Is there a gap in a qutrit chain with the move 01 ↔ 02 ↔ 11?

Each site of an infinite chain has the states |0⟩, |1⟩, |2⟩, and H = Σhᵢ, where hᵢ acts on 2 consecutive sites as P₁ + P₂, with orthogonal projectors on
P₁: 2|01⟩ − |02⟩ − |11⟩
P₂: the span of |10⟩, |20⟩, |21⟩
Bound Δ, the infimum of the positive spectrum over all finite defects and domain walls between zero-energy states.

All bounds are rounded outwards (lower ones down, upper ones up). The percentage width comes from the printed bounds, as does the percentage after “at least”, which is rounded down.

Up to period 3, the repeating patterns on which no term acts are 0 and 2.

Upper bounds. H maps a finite defect in such patterns only to other shapes and positions of it, and any positive level among these is at least Δ. A search of hundreds of defects for low levels gave these examples:
- …222 0121 000…, …222 0221 000… and …222 1121 000… form a closed class, which stays in place. On it 6H = [[22,−2,−2], [−2,19,1], [−2,1,19]]. Here the lowest level is 3.
- …222 01 000…, …222 02 000… and …222 11 000… form a closed class, which stays in place. On it 6H = [[16,−2,−2], [−2,13,1], [−2,1,13]]. Here the lowest level is 2.
- …222 000… cannot move. On it H = 1.
- …000 222… reaches more than 1000 shapes. Keeping 3, 10, 40, 200, 1000 of them, always adding the narrowest neighbour (widths up to 2, 3, 5, 7, 8), and minimizing ⟨H²⟩/⟨H⟩, which ignores zero modes, gives Δ ≤ 0.667, 0.340, 0.2711, 0.2637, 0.26329.

On 3 sites, h₁+h₂ splits the strings on which it acts into connected classes:
001 002 011 021 101 102 111: [[4,−2,−2,0,0,0,0], [−2,1,1,0,0,0,0], [−2,1,5,−2,0,0,−2], [0,0,−2,7,0,0,1], [0,0,0,0,10,−2,−2], [0,0,0,0,−2,7,1], [0,0,−2,1,−2,1,2]]/6, characteristic polynomial x(x − 1)²(108x⁴ − 432x³ + 525x² − 186x + 10), eigenvalues 0, 0.0651, 0.485, 1 (×2), 1.51, …
010 020 110 (and 1 more with this spectrum): [[10,−2,−2], [−2,7,1], [−2,1,7]]/6, eigenvalues 1 (×2), 2
012 022 112: [[4,−2,−2], [−2,1,1], [−2,1,1]]/6, eigenvalues 0 (×2), 1
100 (and 6 more with this spectrum): 1
210: 2

A short certificate, checked exactly, is M = 0.21{h₁,h₂} + 0.44{h₂,h₃} + 0.35{h₃,h₄} + 0.4{h₁,h₃} + 0.6{h₂,h₄} + {h₁,h₄} + ΣᵢΣ_P aᵢ(P) Pᵢ ≥ 0, where h = ΣP:
projector | a₁, a₂, a₃, a₄ | 1 − Σa
P₁ | 0.06, 0.32, 0.42, 0.11 | 0.09
P₂ | 0.15, 0.33, 0.28, 0.15 | 0.09
The anticommutators have total weight 1 at each distance up to 3, as in H², and farther terms commute and have products ≥ 0. So the translates of M add up to at most H² − 0.09H, and Δ ≥ 0.09.

Lower bounds. Let εₘ be the least nonzero level of m consecutive terms with open ends. Terms more than 1 apart commute, so their products are ≥ 0, and ‖h‖ ≤ 1. Squaring the block and adding its translates, as Knabe did, then gives Δ ≥ (mεₘ − 1)/(m − 1), which no length below makes positive. More flexibly, a semidefinite program makes Σᵢⱼhᵢhⱼ/(m − |i − j|) − γΣhᵢ/m + Y⊗1 − 1⊗Y ≥ 0 on the block, where Y acts on the excited states of m − 1 terms, within each class of strings that they connect. Over all translates Y cancels and only distant products are missing, so H² ≥ γH and Δ ≥ γ.
m | largest matrix | εₘ ≥ | in the class of | unknowns in Y | γ | seconds
2 | 7 | 0.0650 | 001 | 4 | fails (≈ −0.26) | 0.02
3 | 17 | 0.0650 | 0012 | 42 | 0.209 | 0.07
4 | 41 | 0.0650 | 00122 | 272 | 0.2564 | 0.2
5 | 99 | 0.0650 | 001222 | 1656 | 0.26248 | 2
6 | 239 | 0.0650 | 0012222 | – | not run | 0.3

What mattered at m = 5. Each version of that inequality is limited by a worst block state (uncertified), whose products at distance 0, 1, … add up to about the best γ, in units of its energy. With Y = 0 it has 50, 50, ≈0, ≈0, ≈0% of its energy on successive terms, whereas Y forces equal shares.
version | % of its energy in the leading parts of h | products by distance | γ
Y = 0 | P₁: 53, P₂: 47 | 1.000, −1.169, ≈0, ≈0, ≈0 | none
no products beyond distance 1 | P₁: 64, P₂: 36 | 1.0000, −0.9073 | 0.0927
full | P₁: 76, P₂: 24 | 1.000, −0.815, 0.061, 0.014, 0.003 | 0.26248

So 0.26248 ≤ Δ ≤ 0.26329, a width of 0.31% of the upper bound. The level ε₆ ≤ 0.0651, with 50, 50, ≈0, ≈0, ≈0, ≈0% of its energy on successive terms, lies at least 75% below Δ: the ends put it inside the bulk gap.